Lower bounds from smaller clusters, for an exciton on a neutral donor with hole mass 1 and electron mass 5

Four point charges move in continuous three-dimensional space, with H = Σ pᵢ²/2mᵢ + Σᵢ<ⱼ qᵢqⱼ/rᵢⱼ and ħ = 1. Particles 1 to 4 have charges +1, −1, −1, +1 and masses ∞, 5, 5, 1. E is the bottom of the spectrum, with identical particles symmetric in space. Labels such as 12 name groups of particles. Bound E by splitting H.

Bounds are rounded outwards (lower ones down, upper ones up). Gaps, and percentages of them, come from the printed numbers.

If H is split into pieces, E is at least the sum of their ground energies. An attraction −g/r with kinetic energy νk²/2, where the momentum k is conjugate to the separation, has the ground energy −g²/(2ν). An isolated pair has ν = 1/mᵢ + 1/mⱼ:
attracting pairs | g | ν | energy alone
12, 13 | 1 | 0.2 | −2.5
24, 34 | 1 | 1.2 | −5/12

Drop the repulsions (14, 23) and divide each particle's kinetic energy equally among its attractions. Rounded down, the pairs get ν₁₂ = ν₁₃ = 0.1; ν₂₄ = ν₃₄ = 0.6, so E ≥ −½[2 × 1/0.1 + 2 × 1/0.6] ≥ −11.667. Better, particle 2 gives all to 12; 3 gives all to 13; 4 gives 0.5 to 24 and 0.5 to 34. Then ν₁₂ = ν₁₃ = 0.2; ν₂₄ = ν₃₄ = 0.5, and E ≥ −½[2 × 1/0.2 + 2 × 1/0.5] = −7.000.

Any combination Σcₙpₙ with cⱼ − cᵢ = 1 (and c₁ = 0) is conjugate to the separation of i and j. A semidefinite program picks
k₁₂ = p₂ + 0.005p₃ + 0.188p₄, ν₁₂ = 0.195
k₁₃ = 0.005p₂ + p₃ + 0.188p₄, ν₁₃ = 0.195
k₂₄ = −0.088p₂ + 0.02p₃ + 0.912p₄, ν₂₄ = 0.592
k₃₄ = 0.02p₂ − 0.088p₃ + 0.912p₄, ν₃₄ = 0.592
To three decimals, Σνk² is 0.2p₂² + 0.2p₃² + 0.999p₄², and twice the kinetic energy is 0.2p₂² + 0.2p₃² + p₄². Unrounded, the latter minus the former is positive semidefinite. So E ≥ −½[2 × 1/0.195 + 2 × 1/0.592] ≥ −6.818.

A triple can also keep part of a repulsion. Each takes a positive part of the kinetic form, which fixes its three ν (rounded here, with their shares of the isolated values; the rest of each is spent in triples that lack that pair). Its energy is at least inf (hφ)/φ for its Hamiltonian h and any φ > 0 (Barta). Here log φ is a polynomial of 255 terms in compactified distances, and Bernstein expansions verify the infimum. With optimized shares:
123: potential −0.8/r₁₂ − 0.8/r₁₃ + 0.87/r₂₃, with ν₁₂ = 0.1522 (76%), ν₁₃ = 0.1522 (76%), ν₂₃ = 0.2831 (71%). Its pair 12 alone would have −2.102, and the triple is above −2.1278.
124 (and likewise 134): potential −0.2/r₁₂ − 0.64/r₂₄ + 0.5/r₁₄, with ν₁₂ = 0.04711 (24%), ν₂₄ = 0.42747 (36%), ν₁₄ = 0.21119 (21%). Its pair 24 alone would have −0.4791, and the triple is above −0.4898.
234: potential −0.36/r₂₄ − 0.36/r₃₄ + 0.13/r₂₃, with ν₂₄ = 0.5125 (43%), ν₃₄ = 0.5125 (43%), ν₂₃ < 0.0001. Its pair 24 alone would have −0.1264, and the triple is above −0.2794.
So E ≥ −2.1278 − 2 × 0.4898 − 0.2794 ≥ −3.387.

Alternatively, keep all six forces. At each distance R of its nuclei, a hydrogen molecule's electrons lie above the clamped curve W(R), which includes 1/R and is bounded below separately. Let −ε(s) be the resulting lower bound on the nuclear motion sk²/2 + W, so that ε(0) = 1.1746. Let 2 and 3 play the molecule's electrons, with an inverse mass of at least a = 0.2, and keep only the relative motion of 1 and 4, whose inverse masses, rounded down, add up to ν = 1. Scaling gives s = ν/a ≥ 5, and E ≥ −ε/a = −1.0118/0.2 ≥ −5.059. The value ε = 1.0118 isn't set by the well, but is all that is proved about W beyond R = 170.

From above, 200 correlated Gaussians give E ≤ −3.069, in ball arithmetic. Relative to that energy:
pieces | E ≥ | gap | seconds
pairs, equal shares | −11.667 | 280% | –
pairs, tuned shares | −7.000 | 128% | –
pairs, mixed momenta | −6.818 | 122% | 0.02
triples | −3.387 | 10% | 71
one hydrogen molecule | −5.059 | 65% | –
Thus −3.387 ≤ E ≤ −3.069, from the row for triples. Triples close 92% of the gap that pairs leave.

The rest is uncertified. The triples' own trial energies add up to −3.337, so up to about 16% of their gap comes from bounding them, and the rest from the splitting. With the repulsions dropped, the best triples would give about −6.73. In the Gaussian state the repulsion is 0.764 (14) and 1.61 (23), or 63% of the pairs' gap of 3.749. Each triple's mean in that state exceeds its bound. The last column is the loss, relative to |E|, of the best splitting without that triple and its copies.
triple | mean | excess, over all copies | loss without it
123 | −2.0843 | 0.0435 | 58%
124 (×2) | −0.4035 | 0.1726 | 28%
234 | −0.1780 | 0.1014 | 5.1%

The relaxations' optimal ⟨1/r⟩, beside the Gaussian state's:
pairs | coupling | pairs' optimum | triples' optimum | Gaussians
12, 13 | −1 | 5.13 | 3.1 | 3.46
14 | +1 | dropped | 0.49 | 0.764
23 | +1 | dropped | 0.87 | 1.61
24, 34 | −1 | 1.69 | 0.91 | 0.793